Thermal correlation of the spin-½ XY ferromagnet on the NbO net at T = 10

The infinite NbO net has sites A, B and C in each cell (x,y,z). The bonds are A–B, A–B(−1,−1,0), A–C, A–C(−1,0,−1), B–C(0,1,0), B–C(0,0,−1) and their translates, where a bare letter means cell 0. Each site has Pauli matrices X, Y, Z, and H is the sum of −XᵢXⱼ − YᵢYⱼ over bonds. Bound ⟨X₁X₂⟩, where spin 1 is on A and spin 2 is on B, in any equilibrium state at temperature T = 10 that has all of H's symmetries.

Bounds are rounded outwards (lower ones down, upper ones up), unless marked "about". Gaps come from the printed numbers.

In equilibrium no local operator a can lower the free energy, which gives the energy–entropy balance ⟨a†[H,a]⟩/T ≥ ⟨a†a⟩ ln(⟨a†a⟩/⟨aa†⟩). The right side is convex, and so at least its tangent (1 + t)⟨a†a⟩ − c⟨aa†⟩ whenever c ≥ eᵗ.

Number the nearby sites 3 = B(−1,−1,0), 4 = C, 5 = C(−1,0,−1), 6 = A(1,1,0), 7 = C(0,1,0), 8 = C(0,0,−1). Then [H, X₁] = 2iZ₁Y₂ + 2iZ₁Y₃ + 2iZ₁Y₄ + 2iZ₁Y₅ and [H, Z₁] = 2iY₁X₂ − 2iX₁Y₂ + 2iY₁X₃ − 2iX₁Y₃ + 2iY₁X₄ − 2iX₁Y₄ + 2iY₁X₅ − 2iX₁Y₅, and so on. Symmetry, with complex conjugation, reduces the averages needed below to m₁ = ⟨X₁X₂⟩, m₂ = ⟨Z₁Z₂⟩, m₃ = ⟨X₂X₃⟩ and m₄ = ⟨X₂X₄⟩. Each inequality is scaled to whole numbers.

For a lower bound:
a = X₁X₂ + Y₁Y₂ − Z₁Z₂ has ⟨a†a⟩ = 3 + 4m₁ − 2m₂, ⟨aa†⟩ = 3 + 4m₁ − 2m₂ and ⟨a†[H,a]⟩ = 48m₁ + 16m₃ + 32m₄, and with t = 0, c = 1 gives 3m₁ + m₃ + 2m₄ ≥ 0.
a = X₂ + X₁ − iY₁Z₂ − iZ₁Y₂ has ⟨a†a⟩ = 4 + 4m₂, ⟨aa†⟩ = 4 + 8m₁ − 4m₂ and ⟨a†[H,a]⟩ = −8 + 48m₁ − 8m₂, and with t = −1/8, c = 23/26 gives −99 + 1544m₁ − 1019m₂ ≥ 0.
a = Z₂ − iX₁Y₂ + iY₁X₂ − Z₁ has ⟨a†a⟩ = 4 − 8m₁ − 4m₂, ⟨aa†⟩ = 4 + 8m₁ − 4m₂ and ⟨a†[H,a]⟩ = −16 + 80m₁ + 16m₂ − 16m₃ − 32m₄, and with t = −1/8, c = 23/26 gives −203 + 2870m₁ + 203m₂ − 208m₃ − 416m₄ ≥ 0.
Added with weights 962, 1, 5, these make −1114 + 18780m₁ − 4m₂ − 78m₃ − 156m₄ ≥ 0. As no m exceeds 1 in size, m₁ ≥ 73/1565, about 0.047.

For an upper bound:
a = X₁X₂ + Y₁Y₂ + Z₁Z₂ has ⟨a†a⟩ = 3 − 4m₁ − 2m₂, ⟨aa†⟩ = 3 − 4m₁ − 2m₂ and ⟨a†[H,a]⟩ = 48m₁ − 16m₃ − 32m₄, and with t = 0, c = 1 gives 3m₁ − m₃ − 2m₄ ≥ 0.
a = X₂ + X₁ + iY₁Z₂ + iZ₁Y₂ has ⟨a†a⟩ = 4 + 8m₁ − 4m₂, ⟨aa†⟩ = 4 + 4m₂ and ⟨a†[H,a]⟩ = 8 + 64m₁ − 8m₂ + 16m₃ + 32m₄, and with t = 1/2, c = 5/3 gives 11 − 42m₁ + 89m₂ + 12m₃ + 24m₄ ≥ 0.
a = Z₂ + iX₁Y₂ − iY₁X₂ − Z₁ has ⟨a†a⟩ = 4 + 8m₁ − 4m₂, ⟨aa†⟩ = 4 − 8m₁ − 4m₂ and ⟨a†[H,a]⟩ = 16 + 80m₁ − 16m₂ + 16m₃ + 32m₄, and with t = 1/2, c = 5/3 gives 17 − 130m₁ − 17m₂ + 12m₃ + 24m₄ ≥ 0.
Added with weights 72, 1, 5, these make 96 − 476m₁ + 4m₂ ≥ 0. As no m exceeds 1 in size, m₁ ≤ 25/119, about 0.210.

Imposing this for every a on k connected sites, at 12 equally spaced t up to ±0.6875, with stationarity and positive density matrices on k + 1 sites, is a semidefinite program. Gaps are relative to a 14-site cluster's uncertified 0.098.
k | shapes of k sites | unknown averages | m₁ ≥ | m₁ ≤ | gap | time
1 | 1 | 2 | −0.002 | 1.000 | 1022% | 0.06 s
2 | 1 | 6 | 0.059 | 0.185 | 129% | 0.08 s
3 | 2 | 49 | 0.071 | 0.150 | 81% | 1 s

At k = 3, the range is [−0.641, 0.641] without the balance inequalities, [0.071, 0.515] with only the negative t, [0.062, 0.151] with only the positive t, and [0.070, 0.154] with four t up to ±0.5625. Leaving out stationarity changes neither end by as much as 0.001. At other temperatures, with the t spaced to suit, it is [0.023, 0.028] at T = 40, [0.042, 0.060] at T = 20, [0.102, 0.410] at T = 5 and [0.129, 0.639] at T = 5/2.